Free energy of the spin-½ compass–Heisenberg model on the square lattice with two types of bond at T = 6

The infinite square lattice has a site at each integer (x,y). Sites that differ by (1,0) share a bond of type 1, and those that differ by (0,1) share a bond of type 2. Each site has Pauli matrices X, Y, Z, and H is the sum of 2 XᵢXⱼ − YᵢYⱼ − ZᵢZⱼ over bonds of type 1 and −XᵢXⱼ + 2 YᵢYⱼ − ZᵢZⱼ over bonds of type 2. Bound f = −T ln tr e^(−H/T) per site.

Bounds are rounded outwards (lower ones down, upper ones up). Gaps and their scale Δ come from the printed numbers, and Δ is rounded up.

Cover the lattice with copies of a tile of N sites. The product of their Gibbs states gives Nf ≤ −T ln tr e^(−H_tile/T) + ⟨cut bonds⟩ (Gibbs–Bogoliubov). For a lower bound, put bonds related by H's symmetries in one class, and divide each coupling in the tile by the share of its class that the tiles keep. H is then the mean of that tiling's symmetric images, and as f is concave in H, Nf is at least the scaled tile's free energy.

The tile 1 = (0,0), 2 = (0,1), repeated by (1,0) and (0,2), has these levels.
even number of ↓: on ↑↑, ↓↓, [−1, −3; −3, −1] gives −4, 2
odd number of ↓: on ↑↓, ↓↑, [1, 1; 1, 1] gives 0, 2
The trace is e^(2/3) + 1 + 2e^(−1/3) ≈ 4.3808, and the cut bonds average zero, so f ≤ −4.4316. Scaling 1–2 by 4 makes the trace e^(8/3) + 1 + 2e^(−4/3) ≈ 15.919, so f ≥ −8.3026.

The tile 1 = (0,−1), 2 = (0,0), 3 = (0,1), repeated by (1,0) and (0,3), has these levels.
even number of ↓: on ↑↑↑, ↑↓↓, ↓↑↓, ↓↓↑, [−2, −3, 0, −3; −3, 0, 1, 0; 0, 1, 2, 1; −3, 0, 1, 0] gives −2 − 2√3, 0, −2 + 2√3, 4
odd number of ↓: on ↑↑↓, ↑↓↑, ↓↑↑, ↓↓↓, [0, 1, 0, −3; 1, 2, 1, 0; 0, 1, 0, −3; −3, 0, −3, −2] gives −2 − 2√3, 0, −2 + 2√3, 4
The trace is 2e^(0.91068) + 2 + 2e^(−0.2440) + 2e^(−2/3) ≈ 9.5658, so f ≤ −4.5163. Scaling 1–2, 2–3 by 3 makes the trace 2e^(2.73205) + 2 + 2e^(−0.732) + 2e^(−2) ≈ 33.961, so f ≥ −7.0505.

The tile 1 = (0,−1), 2 = (1,−1), 3 = (0,0), 4 = (1,0), repeated by (2,0) and (0,2), has these levels.
even number of ↓: −2 − 2√19, −4, 2 − 2√3, 0 (×2), 4, 2 + 2√3, −2 + 2√19
odd number of ↓: −6 (×2), −2 (×2), 2 (×2), 6 (×2)
The trace is e^(1.79) + 2e^(1) + e^(2/3) + 2e^(1/3) + e^(0.24) + … ≈ 22.83, so f ≤ −4.6921. Scaling 1–2, 1–3, 2–4, 3–4 by 2 makes the trace e^(3.57) + 2e^(2) + e^(4/3) + 2e^(2/3) + e^(0.49) + … ≈ 63.535, so f ≥ −6.2274.

These are the bounds from the most compact tiles found, with times that leave out that search.
N | bonds kept | f ≥ | f ≤ | time
2 | 1 of 4 | −8.3026 | −4.4316 | 0.01 s
3 | 2 of 6 | −7.0505 | −4.5163 | <0.01 s
4 | 4 of 8 | −6.2274 | −4.6921 | <0.01 s
6 | 7 of 12 | −5.9103 | −4.7737 | 0.02 s
8 | 10 of 16 | −5.7915 | −4.8147 | 0.03 s
9 | 12 of 18 | −5.6835 | −4.8546 | 0.1 s

Now order the sites by y, then x. Give each a shield, a few earlier sites, and let h be its bonds to earlier sites. By strong subadditivity, f is at least the mean over sites of ⟨h⟩ − T[S(site and shield) − S(shield)]. Each term alone is at least −T ln λmax(R), where R is e^(−h/T) traced over the site.
(0,0) has the earlier neighbours (−1,0), (0,−1), and R has eigenvalues 2.050, 2.461 (×2), 2.585. Its shield then grows by (1,−1), (2,−1), (3,−1), (−2,0).
So −6 ln(2.585) gives f ≥ −5.70. The Markov entropy decomposition instead minimizes that mean over density matrices that agree wherever their images under H's symmetries overlap, with shields grown to k sites. Its gap to the best tiling's f ≤ −4.8546 is given relative to Δ = 1.08, the most that the best lower bound lets f lie below −T ln 2.
k | unknown averages | f ≥ | gap/Δ | time
2 | 5 | −5.4957 | 59% | 0.04 s
3 | 23 | −5.2721 | 39% | 0.04 s
4 | 107 | −5.2502 | 37% | 0.1 s
5 | 473 | −5.2472 | 36% | 2 s
6 | 1589 | −5.2295 | 35% | 110 s

These are some uncertified averages in the density matrices that attain those bounds, with a dash where none of them holds the sites.
average | k = 2 | k = 3 | k = 6
⟨XX⟩ on (0,0), (1,0) | −0.371 | −0.344 | −0.327
⟨YY⟩ on (0,0), (1,0) | 0.348 | 0.261 | 0.227
⟨ZZ⟩ on (0,0), (1,0) | 0.234 | 0.207 | 0.198
⟨XX⟩ on (0,0), (1,−1) | −0.440 | −0.172 | −0.108
⟨XX⟩ on (−1,0), (1,−1) | – | 0.340 | 0.066

For comparison, the high-temperature series −T ln 2 − 6T⁻¹ − 4T⁻² + 18T⁻³ is no bound. It is set beside the bounds on f here.
T | k = 4 ≥ | tiles ≤ | series
24 | −16.893 | −16.806 | −16.891
12 | −8.844 | −8.664 | −8.835
6 | −5.251 | −4.854 | −5.187
3 | −4.234 | −3.370 | −3.857
3/2 | −4.357 | −2.996 | −1.484